Sums of squares for a spin-½ chain with XIX, XXZ and XX terms

Each site n ∈ ℤ has a spin ½, with Pauli matrices Xₙ, Yₙ, Zₙ, and

H = Σₙ [XₙXₙ₊₂ + XₙXₙ₊₁Zₙ₊₂ + 0.25 XₙXₙ₊₁].

Bound the ground-state energy per site, e, by writing H as a constant plus squares.

Bounds are rounded outwards (lower ones down, upper ones up). Gaps come from the printed numbers.

Term by term, e ≥ −2.25. Anticommuting terms do better, with a term shared among its translates where that helps: (0.5X₁X₂Z₃ + X₃X₅ + 0.5X₃X₄Z₅)² = 1.5, which leaves 0.25X₁X₂, so e ≥ −0.25 − √1.5 ≥ −1.475.

A square A†A has a nonnegative mean, and a Pauli string's lies in [−1, 1]. Write ≃ for equality once summed over translates.
A = 4 + 3X₃X₅ + 2X₁X₂Z₃ + 2X₃X₄Z₅ has A†A = 33 + 24X₃X₅ + 16X₁X₂Z₃ + 16X₃X₄Z₅ ≃ 33 + 24X₁X₃ + 32X₁X₂Z₃.
B = Z₃ + iX₂Y₃ + iX₁Y₃ + X₁X₂Z₃ has B†B = 4 + 4X₁X₂ + 4X₂X₃ + 4X₁X₃ ≃ 4 + 8X₁X₂ + 4X₁X₃.
The summand of H is then ≃ 0.03125 A†A + 0.03125 B†B − 1.15625 + 0.125 X₁X₃, so e ≥ −1.15625 − 0.125 = −1.28125.

Matrix-product states of bond dimension χ give e ≤ −1.1980 (χ = 2) and −1.2012 (χ = 4 to 32). From its unrounded means, the best has ⟨A†A⟩ = 1.463 and ⟨B†B⟩ = 0.548. With their weights these contribute 0.0457 + 0.0171 = 0.0628 to its excess of about 0.0801 over −1.28125, and the leftover strings the rest. The best product state found has −1.1852, which puts the correlation energy at about 0.0160. Gaps to −1.2012 below are fractions of that.

A semidefinite program finds the best squares built from all strings, of limited length, in a window of sites, with leftover terms of H bounded by their size:

most factors | most sites spanned | window | strings | e ≥ | gap | time
1 | 1 | 4 | 13 | −2.008 | 50× | 0.01 s
1 | 1 | 12 | 37 | −2.008 | 50× | 0.02 s
2 | 2 | 4 | 40 | −1.369 | 10× | 0.02 s
2 | 2 | 10 | 112 | −1.352 | 943% | 0.09 s
2 | 3 | 6 | 100 | −1.235 | 211% | 0.07 s
3 | 3 | 4 | 112 | −1.367 | 10× | 0.05 s
3 | 3 | 6 | 208 | −1.2087 | 47% | 0.5 s
2 | 3 | 10 | 184 | −1.232 | 193% | 0.4 s
3 | 3 | 8 | 304 | −1.2079 | 42% | 3 s
3 | 4 | 6 | 397 | −1.2074 | 39% | 3 s

So −1.2074 ≤ e ≤ −1.2012. The lower bound comes from the row (3, 4, 6), by a separate certificate that is not printed.

uncertified mean | best row's optimum | trial state
XₙXₙ₊₂ | −0.852 | −0.863
XₙXₙ₊₁Zₙ₊₂ | −0.354 | −0.338
XₙXₙ₊₁ | −0.002 | −0.00003